An organic radical with 8 nuclei, in a field

An electron spin 1/2 has H = 200 Sᶻ + Σ A S·I (model values, MHz) with 2 × ¹H (I = 1/2, A = 20) and 6 × ¹⁹F (I = 1/2, A = 12). Bound the lowest energy E at M = Sᶻ + Σ Iᶻ = −1/2 and 5/2.

Bounds are rounded outwards (lower ones down, upper ones up), and the pieces' minima and the coefficients in Hψ/ψ are rounded down. Gains and percentages come from the printed bounds.

A star of bonds has no sign problem, so by Perron–Frobenius each group's total spin K is maximal in the lowest state, K = (1, 3). Give each a piece A S·K + βSᶻ − μm, with m = Sᶻ + Kᶻ. These sum to H − μM if Σβ = 200 + μ, and then E ≥ μM + the sum of their minima. Their lower Breit–Rabi levels are −A/4 − μm − ½√(A²(K+½)² + 2Aβm + β²), or AK/2 ± β/2 − μm in the stretched states m = ±(K+½). With μ = 0, β = (107, 93) gives E ≥ −65.186 − 66.232 = −131.418 at every M.

Barta's bound is E ≥ min Hψ/ψ for any ψ > 0, with the off-diagonal elements made negative. View a group as 2K qubits with n up, and take ψ = Π zⁿ. To the diagonal energy, flip-flops add −Σ|A|z(2K − n)/2 with the electron up, and −Σ|A|n/(2z) with it down.

M = −1/2. The basis state Sᶻ = −1/2, Kᶻ = (1, −1) gives E ≤ −(200 + 20×1 − 12×1)/2 = −104. With μ = −6.3 the minima are:
  A = 20, β = 69, at m = 1/2: −5 + 3.15 − ½√(30² + 1380 + 69²) ≥ −43.806
  A = 12, β = 124.7, at m = −3/2: −3 − 9.45 − ½√(42² − 4489.2 + 124.7²) ≥ −69.074
So E ≥ −43.806 − 69.074 + 3.15 = −109.73. With z = (5.76, 4.71), Hψ/ψ is at least:
  electron up, Σn = 3: −212.76 + 67.6n₁ + 34.26n₂, least at (0, 3): −109.98
  electron down, Σn = 4: −72 − 11.737n₁ − 7.274n₂, least at (2, 2): −110.022
So E ≥ −110.022 by Barta. Diagonalizing 6 states certifies [−107.2951, −107.2950], with ⟨Kᶻ⟩ ≈ (0.86, −0.88).

M = 5/2. The basis state Sᶻ = −1/2, Kᶻ = (1, 2) gives E ≤ −(200 + 20×1 + 12×2)/2 = −122. With μ = −5 the minima are:
  A = 20, β = 85, at m = 1/2: −5 + 2.5 − ½√(30² + 1700 + 85²) ≥ −52.061
  A = 12, β = 110, at m = 3/2: −3 + 7.5 − ½√(42² + 3960 + 110²) ≥ −62.254
So E ≥ −52.061 − 62.254 − 12.5 = −126.815. With z = (11.66, 20.1), Hψ/ψ is at least:
  electron up, Σn = 6: −884.8 + 126.6n₁ + 126.6n₂, least at (2, 4): −125.2
  electron down, Σn = 7: −72 − 10.858n₁ − 6.299n₂, least at (2, 5): −125.211
So E ≥ −125.211 by Barta. Diagonalizing 5 states certifies [−124.5057, −124.5056], with ⟨Kᶻ⟩ ≈ (0.96, 2.03).

Each bound's distance from the upper end of E's enclosure, relative to that end's gain below the basis state. The last two bounds optimize a log ψ that is quadratic in the n's:
M | gain | pieces | Barta | quadratic, lower | quadratic, upper
−1/2 | 3.295 | 74% | 83% | −107.56 (8.0%) | −107.2899 (0.15%)
5/2 | 2.5056 | 92% | 28% | −124.5058 (<0.01%) | −124.5056 (<0.01%)